A ferromagnet with one antiferromagnetic bond on a graph of seven sites and nine bonds

For spins ½, Dᵢⱼ = 1/4 − Sᵢ·Sⱼ projects a pair on its singlet. Up to which K is the polarized state, of energy 0, a ground state?
  (a) H = D₁₂ + D₁₃ + D₂₄ + D₃₅ + D₄₆ + D₄₇ + D₅₇ + D₆₇ − K·D₂₃
  (b) H = 4D₁₂ + 3D₁₃ + D₂₃ + 3D₂₄ + 4D₄₆ + D₄₇ + D₅₇ + 3D₆₇ − K·D₃₅
  (c) H = D₁₂ + D₁₃ + D₂₃ + D₂₄ + 3D₃₅ + 3D₄₆ + D₄₇ + D₆₇ − K·D₅₇
  (d) H = D₁₂ + D₁₃ + D₂₃ + D₂₄ + D₄₆ + D₄₇ + D₅₇ + D₆₇ − K·D₃₅

Bounds are rounded outwards (lower ones down, upper ones up).

(a) By the octopus inequality of Caputo, Liggett and Richthammer, a star of positive couplings obeys Σᵢ JᵢDₖᵢ ≥ Σ JᵢJⱼDᵢⱼ/ΣJ, summed over the pairs of its ends, just as a star of conductances equals a mesh. Remove sites 1, 5, 6, 4 and 7 in turn:
  D₁₂ + D₁₃ ≥ (1/2)D₂₃
  D₃₅ + D₅₇ ≥ (1/2)D₃₇
  D₄₆ + D₆₇ ≥ (1/2)D₄₇, making (3/2)D₄₇
  D₂₄ + (3/2)D₄₇ ≥ (3/5)D₂₇
  (3/5)D₂₇ + (1/2)D₃₇ ≥ (3/11)D₂₃, making (17/22)D₂₃
So H ≥ (17/22 − K)D₂₃, whatever the number of flipped spins.

One flipped spin with amplitudes cᵢ has 2⟨ψ|Dᵢⱼ|ψ⟩ = (cᵢ − cⱼ)². Take the network's voltages, in reverse order: c₂ = 22, c₃ = 0,
  c₇ = (5c₃ + 6c₂)/11 = 12
  c₄ = (2c₂ + 3c₇)/5 = 16
  c₆ = (c₄ + c₇)/2 = 14
  c₅ = (c₃ + c₇)/2 = 6
  c₁ = (c₂ + c₃)/2 = 11
Then 2⟨ψ|H|ψ⟩ = 11² + 11² + 6² + 6² + 2² + 4² + 6² + 2² − 22²K = 374 − 484K. The threshold is exactly K = 17/22 ≈ 0.7727.

Subtracting the mean of c leaves this unchanged, and makes the squared norm 1237 − 81²/7 = 2098/7. At K = 1, then, the ground-state energy is at least 17/22 − 1 = −5/22 ≥ −0.2273 and at most (374 − 484)/(2·(2098/7)) = −385/2098 ≤ −0.1835. Numerically (uncertified) it is −0.190.

(b) Remove sites 1, 2, 6, 4 and 7 in turn:
  4D₁₂ + 3D₁₃ ≥ (12/7)D₂₃, making (19/7)D₂₃
  (19/7)D₂₃ + 3D₂₄ ≥ (57/40)D₃₄
  4D₄₆ + 3D₆₇ ≥ (12/7)D₄₇, making (19/7)D₄₇
  (57/40)D₃₄ + (19/7)D₄₇ ≥ (57/61)D₃₇
  (57/61)D₃₇ + D₅₇ ≥ (57/118)D₃₅
So H ≥ (57/118 − K)D₃₅.

The voltages are c₃ = 118, c₅ = 0,
  c₇ = (61c₅ + 57c₃)/118 = 57
  c₄ = (40c₇ + 21c₃)/61 = 78
  c₆ = (4c₄ + 3c₇)/7 = 69
  c₂ = (19c₃ + 21c₄)/40 = 97
  c₁ = (4c₂ + 3c₃)/7 = 106
Then 2⟨ψ|H|ψ⟩ = 4·9² + 3·12² + 21² + 3·19² + 4·9² + 21² + 57² + 3·12² − 118²K = 6726 − 13924K. The threshold is exactly K = 57/118 ≈ 0.4831.

The squared norm becomes 48663 − 525²/7 = 9288. At K = 1, then, the ground-state energy is at least 57/118 − 1 = −61/118 ≥ −0.5170 and at most (6726 − 13924)/(2·9288) = −3599/9288 ≤ −0.3874. Numerically it is −0.403.

(c) Remove sites 1, 2, 3, 6 and 4 in turn:
  D₁₂ + D₁₃ ≥ (1/2)D₂₃, making (3/2)D₂₃
  (3/2)D₂₃ + D₂₄ ≥ (3/5)D₃₄
  (3/5)D₃₄ + 3D₃₅ ≥ (1/2)D₄₅
  3D₄₆ + D₆₇ ≥ (3/4)D₄₇, making (7/4)D₄₇
  (1/2)D₄₅ + (7/4)D₄₇ ≥ (7/18)D₅₇
So H ≥ (7/18 − K)D₅₇.

The voltages are c₅ = 54, c₇ = 0,
  c₄ = (7c₇ + 2c₅)/9 = 12
  c₆ = (3c₄ + c₇)/4 = 9
  c₃ = (5c₅ + c₄)/6 = 47
  c₂ = (3c₃ + 2c₄)/5 = 33
  c₁ = (c₂ + c₃)/2 = 40
Then 2⟨ψ|H|ψ⟩ = 7² + 7² + 14² + 21² + 3·7² + 3·3² + 12² + 9² − 54²K = 1134 − 2916K. The threshold is exactly K = 7/18 ≈ 0.3889.

The squared norm becomes 8039 − 195²/7 = 18248/7. At K = 1, then, the ground-state energy is at least 7/18 − 1 = −11/18 ≥ −0.6112 and at most (1134 − 2916)/(2·(18248/7)) ≤ −0.3417. Numerically it is −0.396.

(d) Remove sites 1, 2, 6, 4 and 7 in turn:
  D₁₂ + D₁₃ ≥ (1/2)D₂₃, making (3/2)D₂₃
  (3/2)D₂₃ + D₂₄ ≥ (3/5)D₃₄
  D₄₆ + D₆₇ ≥ (1/2)D₄₇, making (3/2)D₄₇
  (3/5)D₃₄ + (3/2)D₄₇ ≥ (3/7)D₃₇
  (3/7)D₃₇ + D₅₇ ≥ (3/10)D₃₅
So H ≥ (3/10 − K)D₃₅.

The voltages are c₃ = 10, c₅ = 0,
  c₇ = (7c₅ + 3c₃)/10 = 3
  c₄ = (5c₇ + 2c₃)/7 = 5
  c₆ = (c₄ + c₇)/2 = 4
  c₂ = (3c₃ + 2c₄)/5 = 8
  c₁ = (c₂ + c₃)/2 = 9
Then 2⟨ψ|H|ψ⟩ = 1² + 1² + 2² + 3² + 1² + 2² + 3² + 1² − 10²K = 30 − 100K. The threshold is exactly K = 3/10 = 0.3.

The squared norm becomes 295 − 39²/7 = 544/7. At K = 1, then, the ground-state energy is at least 3/10 − 1 = −7/10 = −0.7 and at most (30 − 100)/(2·(544/7)) = −245/544 ≤ −0.4503. Numerically it is −0.531.